The one-electron bond of charges 0.3 and 0.18, over all distances

In atomic units and in the continuum, h = −∇²/2 − 0.3/r₁ − 0.18/r₂ has the ground-state energy ε when its centres are fixed R apart. Bound E, the least value of ε + 0.054/R.

Final and intermediate bounds are rounded outwards (lower ones down, upper ones up), with their coefficients and those of P rounded in the safe direction. The gap comes from the printed bounds.

1. Local energies at a few distances. Put ξ = (r₁ + r₂)/R, η = (r₂ − r₁)/R, x = (1 − η)/2 and ψ = (ξ + c)^σ·e^(βη − pξ)P(x), with σ = 0.48R/(2p) − 1. Then hψ/ψ + 2p²/R² = (GP/P − f)/(2r₁r₂), where y = 1/(ξ + c),
f = σ[2pc + σ + 1 − 2(p(c² − 1) + cσ)y + (σ − 1)(c² − 1)y²] and GP = x(1 − x)(4(p² − β²)P + 4βP′ − P″) + (1 − 2x)((2β − 0.12R)P − P′).
By Barta's inequality, P > 0 and GP ≥ P·max f prove that h is at least −2p²/R². P comes from the power series, and a polynomial is nonnegative on [0, 1] if its coefficients' running sums are.
R = 1.8, p = 0.41: σ = 0.864/0.82 − 1 ≈ 0.053659, and c = 0.96 gives f ≤ 0.0988 − 0.0020y + 0.0040y² ≤ 0.0989 for 0 < y ≤ 1/1.96. With β = 0.1, P = 1 − 0.115x + 0.1x² has GP − 0.0989P = 0.0001 + 0.0016135x + 0.005704x² + 0.059166x³ − 0.06324x⁴ ≥ 0. So R²ε ≥ −0.3362.
R = 2.2, p = 0.494: σ = 1.056/0.988 − 1 ≈ 0.068826, and c = 0.95 gives f ≤ 0.1382 − 0.0023y + 0.0063y² ≤ 0.1387 for 0 < y ≤ 1/1.95. With β = 0.125, P = 1 − 0.153x + 0.145x² has GP − 0.1387P = 0.0003 + 0.0025071x + 0.011642968x² + 0.131325912x³ − 0.13247838x⁴ ≥ 0. So R²ε ≥ −0.488072.
R = 2.8, p = 0.615: σ = 1.344/1.23 − 1 ≈ 0.092683, and c = 0.95 gives f ≤ 0.2096 − 0.0052y + 0.0082y² ≤ 0.2096 for 0 < y ≤ 1/1.95. With β = 0.2, P = 1 − 0.146x + 0.209x² + 0.016x³ has GP − 0.2096P = 0.0004 + 0.0013576x − 0.0009658x² + 0.3471979x³ − 0.3015577x⁴ − 0.0216464x⁵ ≥ 0. So R²ε ≥ −0.75645.
R = 3.5, p = 0.744: σ = 1.68/1.488 − 1 ≈ 0.12903, and c = 0.94 gives f ≤ 0.3262 − 0.0089y + 0.0131y² ≤ 0.3262 for 0 < y ≤ 1/1.94. With β = 0.2, P = 1 − 0.347x + 0.31x² − 0.028x³ + 0.029x⁴ has GP − 0.3262P = 0.0008 + 0.0026754x − 0.002533968x² + 0.008466208x³ + 0.034539528x⁴ + 0.025446208x⁵ − 0.059570176x⁶ ≥ 0. So R²ε ≥ −1.107072.
R = 4.5, p = 0.924: σ = 2.16/1.848 − 1 ≈ 0.16883, and c = 0.93 gives f ≤ 0.4875 − 0.0108y + 0.0190y² ≤ 0.4875 for 0 < y ≤ 1/1.93. With β = 0.3, P = 1 − 0.428x + 0.437x² − 0.035x³ + 0.063x⁴ has GP − 0.4875P = 0.0005 + 0.000474x + 0.001253988x² + 0.00238746x³ + 0.223658412x⁴ − 0.010559808x⁵ − 0.192471552x⁶ ≥ 0. So R²ε ≥ −1.707552.
R = 5.9, p = 1.17: σ = 2.832/2.34 − 1 ≈ 0.21026, and c = 0.9 gives f ≤ 0.698 + 0.014y + 0.032y² ≤ 0.715 for 0 < y ≤ 1/1.9. With β = 0.5, P = 1 − 0.43x + 0.59x² + 0.04x³ + 0.16x⁴ has GP − 0.715P = 0.007 − 0.00651x + 0.001442x² + 0.003632x³ + 1.68738x⁴ − 0.836368x⁵ − 0.716096x⁶ ≥ 0. So R²ε ≥ −2.7378.

2. Between them. R²ε is concave, since in units of R the operator R²h is linear in R. So it lies above its chords, and for U = ε + 0.054/R:
R ≤ 1.5: the united atom gives R²ε ≥ −0.1152R², and U ≥ −0.0792.
1.5 to 1.8: R²ε ≥ 0.1258 − 0.2567R, so U ≥ 0.1258/R² − 0.2027/R ≥ −0.0793, with the minimum at R = 1.5.
1.8 to 2.2: R²ε ≥ 0.3472 − 0.3797R, so U ≥ 0.3472/R² − 0.3257/R ≥ −0.0764, with the minimum at R ≈ 2.13.
2.2 to 2.8: R²ε ≥ 0.4959 − 0.4473R, so U ≥ 0.4959/R² − 0.3933/R ≥ −0.0780, with the minimum at R ≈ 2.52.
2.8 to 3.5: R²ε ≥ 0.6460 − 0.5009R, so U ≥ 0.6460/R² − 0.4469/R ≥ −0.0773, with the minimum at R ≈ 2.89.
3.5 to 4.5: R²ε ≥ 0.9946 − 0.6005R, so U ≥ 0.9946/R² − 0.5465/R ≥ −0.0751, with the minimum at R ≈ 3.64.
4.5 to 5.9: R²ε ≥ 1.6039 − 0.7359R, so U ≥ 1.6039/R² − 0.6819/R ≥ −0.0725, with the minimum at R ≈ 4.70.
R ≥ 5.9: ε rises with R (Lieb and Simon), so U ≥ −2.7378/5.9² ≥ −0.0787.
The least of these gives E ≥ −0.0793.

3. A trial state at R = 2.6. Take e^(−0.55ξ)Y with Y = 1 + 0.17η + 0.07η². The volume element is (ξ² − η²)dξ dη. So for charges Z₁ and Z₂ and a decay rate w in ξ, ⟨h⟩ = 2⟨w²(ξ² − 1) + (1 − η²)Y′²/Y² − R(Z₁ + Z₂)ξ − R(Z₁ − Z₂)η⟩/(R²⟨ξ² − η²⟩), with separate averages over ξ and η. The weight e^(−1.1ξ) on ξ > 1 gives ⟨ξ⟩ = 21/11 and ⟨ξ²⟩ = 541/121. Also
Y² = 1 + 0.34η + 0.1689η² + 0.0238η³ + 0.0049η⁴ and (1 − η²)Y′² = 0.0289 + 0.0476η − 0.0093η² − 0.0476η³ − 0.0196η⁴.
The weight Y² has mean 1.05728 on |η| < 1, and gives ⟨η⟩ = 8857/79296, ⟨η²⟩ = 13793/39648 and ⟨(1 − η²)Y′²/Y²⟩ = 547/26432. So
⟨h⟩ ≈ 2(0.55²·3.4711 + 0.020695 − 1.248·1.9091 − 0.312·0.11170)/(2.6²(4.4711 − 0.34789)), and ⟨h⟩ ≤ −0.0966. Hence E ≤ −0.0966 + 0.054/2.6 ≤ −0.0758.

Result: −0.0793 ≤ E ≤ −0.0758. The gap is 11.4% of the trial state's bond energy, 0.0308. Numerical separation gives −0.0759 (uncertified), 0.0034 above the lower bound and 0.0001 below the upper. Against the separated limit −0.045, the bond is worth between 0.0308 and 0.0343. The weakest stretch starts at R = 1.5.